Kerr modes with hopping on a square

The a are boson annihilation operators, with no limit on the numbers n = a†a. Enclose the lowest eigenvalue E₀ of
  (a) H = a₁†²a₁² + a₂†²a₂² + a₃†²a₃² + a₄†²a₄² − (4a₂†a₁ + 4a₄†a₁ + 6a₁² + 4a₃†a₂ + 6a₂² + 4a₄†a₃ + 6a₃² + 6a₄² + h.c.)
  (b) H = −8a₁†a₁ − 8a₂†a₂ − 8a₃†a₃ − 8a₄†a₄ + a₁†²a₁² + a₂†²a₂² + a₃†²a₃² + a₄†²a₄² − (a₂†a₁ + 6a₄†a₁ + 8a₁² + a₃†a₂ + 3a₂² + 6a₄†a₃ + 8a₃² + 2a₄² + h.c.)
  (c) H = 6a₁†a₁ + 6a₂†a₂ + 6a₃†a₃ + 6a₄†a₄ + a₁†²a₁² + a₂†²a₂² + a₃†²a₃² + a₄†²a₄² − (3a₂†a₁ + 3a₄†a₁ + 3a₁² + 3a₃†a₂ + 3a₂² + 3a₄†a₃ + 3a₃² + 3a₄² + h.c.)
  (d) H = −2a₁†a₁ − 2a₂†a₂ − 2a₃†a₃ − 2a₄†a₄ + a₁†²a₁² + a₂†²a₂² + a₃†²a₃² + a₄†²a₄² − (4a₂†a₁ + 4a₄†a₁ + 8a₁² + 4a₃†a₂ + 8a₂² + 4a₄†a₃ + 8a₃² + 8a₄² + h.c.)

Bounds are rounded outwards (lower ones down, upper ones up). Percentages come from the rounded numbers as printed.

(a) With |A|² = A†A, put each term that changes the n's into a square:
  4|a₁ − a₂|² = 4a₁†a₁ + 4a₂†a₂ − (4a₂†a₁ + h.c.)
  4|a₁ − a₄|² = 4a₁†a₁ + 4a₄†a₄ − (4a₄†a₁ + h.c.)
  4|a₂ − a₃|² = 4a₂†a₂ + 4a₃†a₃ − (4a₃†a₂ + h.c.)
  4|a₃ − a₄|² = 4a₃†a₃ + 4a₄†a₄ − (4a₄†a₃ + h.c.)
  (3/5)|−10 + a₁²|² = 60 + (3/5)a₁†²a₁² − (6a₁² + h.c.)
  (3/5)|−10 + a₂²|² = 60 + (3/5)a₂†²a₂² − (6a₂² + h.c.)
  (3/5)|−10 + a₃²|² = 60 + (3/5)a₃†²a₃² − (6a₃² + h.c.)
  (3/5)|−10 + a₄²|² = 60 + (3/5)a₄†²a₄² − (6a₄² + h.c.)
Since a†²a² = n(n − 1), what is left is −240 and a function of each whole number n:
  (2/5)n₁(n₁ − 1) − 8n₁ ≥ −44, at n₁ = 10
  (2/5)n₂(n₂ − 1) − 8n₂ ≥ −44, at n₂ = 10
  (2/5)n₃(n₃ − 1) − 8n₃ ≥ −44, at n₃ = 10
  (2/5)n₄(n₄ − 1) − 8n₄ ≥ −44, at n₄ = 10
The squares are nonnegative, so adding all this gives E₀ ≥ −416.

For an upper bound, take coherent states with α = (3, 3, 3, 3), which replace each a and a† by its α. Then ⟨H⟩ = 81 + 81 + 81 + 81 − 8·9 − 8·9 − 12·9 − 8·9 − 12·9 − 8·9 − 12·9 − 12·9 = −396.

Hence −416 ≤ E₀ ≤ −396, a gap of 5.1% of the trial energy's depth below the vacuum (at 0).

(b) Take
  (1/6)|2a₁ − 3a₂|² = (2/3)a₁†a₁ + (3/2)a₂†a₂ − (a₂†a₁ + h.c.)
  (1/2)|3a₁ − 4a₄|² = (9/2)a₁†a₁ + 8a₄†a₄ − (6a₄†a₁ + h.c.)
  (1/6)|3a₂ − 2a₃|² = (3/2)a₂†a₂ + (2/3)a₃†a₃ − (a₃†a₂ + h.c.)
  (3/10)|4a₃ − 5a₄|² = (24/5)a₃†a₃ + (15/2)a₄†a₄ − (6a₄†a₃ + h.c.)
  (2/3)|−12 + a₁²|² = 96 + (2/3)a₁†²a₁² − (8a₁² + h.c.)
  (3/8)|−8 + a₂²|² = 24 + (3/8)a₂†²a₂² − (3a₂² + h.c.)
  (2/3)|−12 + a₃²|² = 96 + (2/3)a₃†²a₃² − (8a₃² + h.c.)
  (1/6)|−12 + a₄²|² = 24 + (1/6)a₄†²a₄² − (2a₄² + h.c.)
What is left is −240 and
  (1/3)n₁(n₁ − 1) − (79/6)n₁ ≥ −410/3, at n₁ = 20
  (5/8)n₂(n₂ − 1) − 11n₂ ≥ −54, at n₂ = 9
  (1/3)n₃(n₃ − 1) − (202/15)n₃ ≥ −714/5, at n₃ = 21
  (5/6)n₄(n₄ − 1) − (47/2)n₄ ≥ −355/2, at n₄ = 15
So E₀ ≥ −750.9667.

For an upper bound, take coherent states with α = (4, 3, 4, 3.5). Then ⟨H⟩ = −8·16 − 8·9 − 8·16 − 8·12.25 + 256 + 81 + 256 + 150.0625 − 2·12 − 12·14 − 16·16 − 2·12 − 6·9 − 12·14 − 16·16 − 4·12.25 = −681.9375.

Hence −750.9667 ≤ E₀ ≤ −681.9375, a gap of 10% of the trial energy's depth below the vacuum (at 0).

(c) Take
  3|a₁ − a₂|² = 3a₁†a₁ + 3a₂†a₂ − (3a₂†a₁ + h.c.)
  3|a₁ − a₄|² = 3a₁†a₁ + 3a₄†a₄ − (3a₄†a₁ + h.c.)
  3|a₂ − a₃|² = 3a₂†a₂ + 3a₃†a₃ − (3a₃†a₂ + h.c.)
  3|a₃ − a₄|² = 3a₃†a₃ + 3a₄†a₄ − (3a₄†a₃ + h.c.)
  |−3 + a₁²|² = 9 + a₁†²a₁² − (3a₁² + h.c.)
  |−3 + a₂²|² = 9 + a₂†²a₂² − (3a₂² + h.c.)
  |−3 + a₃²|² = 9 + a₃†²a₃² − (3a₃² + h.c.)
  |−3 + a₄²|² = 9 + a₄†²a₄² − (3a₄² + h.c.)
What is left is −36 and
  nothing on site 1
  nothing on site 2
  nothing on site 3
  nothing on site 4
So E₀ ≥ −36.

For an upper bound, take coherent states with α = (1.8, 1.8, 1.8, 1.8). Then ⟨H⟩ = 6·3.24 + 6·3.24 + 6·3.24 + 6·3.24 + 10.4976 + 10.4976 + 10.4976 + 10.4976 − 6·3.24 − 6·3.24 − 6·3.24 − 6·3.24 − 6·3.24 − 6·3.24 − 6·3.24 − 6·3.24 = −35.7696.

Hence −36 ≤ E₀ ≤ −35.7696, a gap of 0.64% of the trial energy's depth below the vacuum (at 0).

(d) Take
  4|a₁ − a₂|² = 4a₁†a₁ + 4a₂†a₂ − (4a₂†a₁ + h.c.)
  4|a₁ − a₄|² = 4a₁†a₁ + 4a₄†a₄ − (4a₄†a₁ + h.c.)
  4|a₂ − a₃|² = 4a₂†a₂ + 4a₃†a₃ − (4a₃†a₂ + h.c.)
  4|a₃ − a₄|² = 4a₃†a₃ + 4a₄†a₄ − (4a₄†a₃ + h.c.)
  (2/3)|−12 + a₁²|² = 96 + (2/3)a₁†²a₁² − (8a₁² + h.c.)
  (2/3)|−12 + a₂²|² = 96 + (2/3)a₂†²a₂² − (8a₂² + h.c.)
  (2/3)|−12 + a₃²|² = 96 + (2/3)a₃†²a₃² − (8a₃² + h.c.)
  (2/3)|−12 + a₄²|² = 96 + (2/3)a₄†²a₄² − (8a₄² + h.c.)
What is left is −384 and
  (1/3)n₁(n₁ − 1) − 10n₁ ≥ −80, at n₁ = 15
  (1/3)n₂(n₂ − 1) − 10n₂ ≥ −80, at n₂ = 15
  (1/3)n₃(n₃ − 1) − 10n₃ ≥ −80, at n₃ = 15
  (1/3)n₄(n₄ − 1) − 10n₄ ≥ −80, at n₄ = 15
So E₀ ≥ −704.

For an upper bound, take coherent states with α = (3.5, 3.5, 3.5, 3.5). Then ⟨H⟩ = −2·12.25 − 2·12.25 − 2·12.25 − 2·12.25 + 150.0625 + 150.0625 + 150.0625 + 150.0625 − 8·12.25 − 8·12.25 − 16·12.25 − 8·12.25 − 16·12.25 − 8·12.25 − 16·12.25 − 16·12.25 = −673.75.

Hence −704 ≤ E₀ ≤ −673.75, a gap of 4.5% of the trial energy's depth below the vacuum (at 0).